Replacing the long-range repulsion in a C₈H₆ dianion with two triangles by a short-range lower bound

The neutral parent is C₈H₆, with the SMILES C=C1C(=C)C1=C1C=C1. Its eight carbons, numbered in that order, have one π orbital each, and the nine bonds are 1–2–3–4, 5–6–7–8, 2–5, 3–5 and 6–8. The Hamiltonian is H = −Σ tᵢⱼhᵢⱼ + U Σ nᵢ↑nᵢ↓ + Σ Vᵢⱼ(nᵢ − 1)(nⱼ − 1), where hᵢⱼ = Σσ (c†ᵢσ cⱼσ + h.c.) hops along a bond. The hopping tᵢⱼ is 2.6 eV on 1–2, 3–4, 5–6 and 7–8, and 2.2 eV on the other bonds, with U = 11.13 eV. The geometry is idealized as flat, with bonds of 1.4 Å, regular rings and radial bonds from the rings; 2–5–6–7 is trans. The last sum has each pair of atoms once. At r Å apart, Vᵢⱼ is the Mataga–Nishimoto form U/(1 + Ur/14.4) rounded to 0.01 eV, which at the shortest distances gives 5.35 eV at 1.40 Å, 3.60 eV at 2.705 Å and 2.81 eV at 3.825 Å.

E₀ is the lowest energy of this finite Pariser–Parr–Pople model with 10 π electrons. How much of the repulsion can a short-range model keep, while staying below it as an operator?

Bounds are rounded outwards (lower ones down, upper ones up), and the uniform repulsion W is rounded down. Errors come from the printed numbers.

Up to one-body terms the repulsion is ½Σᵢⱼ Vᵢⱼnᵢnⱼ, with Vᵢᵢ = U. Its rows for inequivalent atoms are:
atom 1: 11.13, 5.35, 3.60, 2.81, 3.60, 2.81, 2.21, 2.41
atom 2: 5.35, 11.13, 5.35, 3.60, 5.35, 3.60, 2.68, 2.81
atom 5: 3.60, 5.35, 5.35, 3.60, 11.13, 5.35, 3.60, 3.60
atom 6: 2.81, 3.60, 3.60, 2.81, 5.35, 11.13, 5.35, 5.35
atom 7: 2.21, 2.68, 2.81, 2.41, 3.60, 5.35, 11.13, 5.35

Put xᵢ = nᵢ − ρᵢ, with ρ = (1.4, 1.08, 1.08, 1.4, 1.16, 1.14, 1.37, 1.37) rounded from the symmetry-averaged density of H's numerical ground state and adjusted so that Σxᵢ = 0; all eigenvalues below are on such neutral vectors. If V − W is positive semidefinite on them, dropping ½x·(V − W)x can only lower the energy. This is Onsager's argument, and it leaves the repulsion W and a one-body potential. The simpler model's ground state, tried in the full H, also gives an upper bound. A uniform on-site W can be as large as V's least eigenvalue, 4.732 eV, whose charge pattern is (0.10, −0.28, −0.28, 0.10, 0.65, −0.60, 0.14, 0.14). With W = 4.73 eV, the dropped term's mean in H's numerical ground state is spread over V's eigenvectors as follows.

eigenvalue v | ⟨x²⟩ along it | ½(v − 4.73)⟨x²⟩
4.732 | 0.5248 | 0.001
4.887 | 0.6042 | 0.047
5.704 | 0.4218 | 0.205
5.764 | 0.3873 | 0.200
7.692 | 0.3098 | 0.459
9.229 | 0.2193 | 0.493
13.502 | 0.0847 | 0.371

A small semidefinite program then chooses, for each of two ranges, a W that is positive semidefinite on neutral vectors and makes that mean nearly least, and V − W ⪰ 0 is checked exactly after rounding. The table has one entry of each symmetry class where some W isn't 0.

atom or pair | V | W on-site | W up to one bond
1 | 11.13 | 6.23 | 8.11
2 | 11.13 | 4.27 | 6.47
5 | 11.13 | 4.83 | 6.44
6 | 11.13 | 4.58 | 7.96
7 | 11.13 | 5.70 | 7.99
1–2 | 5.35 | 0 | 1.62
2–3 | 5.35 | 0 | 0.78
2–5 | 5.35 | 0 | 1.02
5–6 | 5.35 | 0 | 1.44
6–7 | 5.35 | 0 | 2.61
7–8 | 5.35 | 0 | 2.43

Each interacting model's energy is certified by Cholesky factorization in every spin sector, in about 1.2 s. The best determinant found, with Sᶻ = 1, gives 9.218 eV, which is 0.912 eV above the last row's upper bound. Errors are measured from that bound, as shares of this correlation energy.

W | largest eigenvalue of V − W | dropped term's mean in H's state | Σ⟨nᵢ↑nᵢ↓⟩ in the simpler model | E₀ ≥ | E₀ ≤ | lower bound's error
none (Hartree) | 13.50 | 7.812 | 3.25 | −2.107 | 12.342 | 1142%
uniform on-site | 8.77 | 1.776 | 2.79 | 6.349 | 9.928 | 215%
on-site | 8.23 | 1.291 | 2.65 | 6.901 | 8.449 | 154%
up to one bond | 2.40 | 0.264 | 2.61 | 8.034 | 8.312 | 30%
all of V | 0.00 | 0.000 | 2.60 | 8.305 | 8.306 | –

Cutting V off in the fluctuations x, while keeping the one-body potential, isn't safe. Taking U alone or U and the bonds' Vᵢⱼ as W leaves least eigenvalues of −6.40 and −8.54 eV in V − W, and gives energies of about 13.980 and 8.597 eV, both above E₀. The uniform model's lowest state is a singlet, while the full model's is a triplet.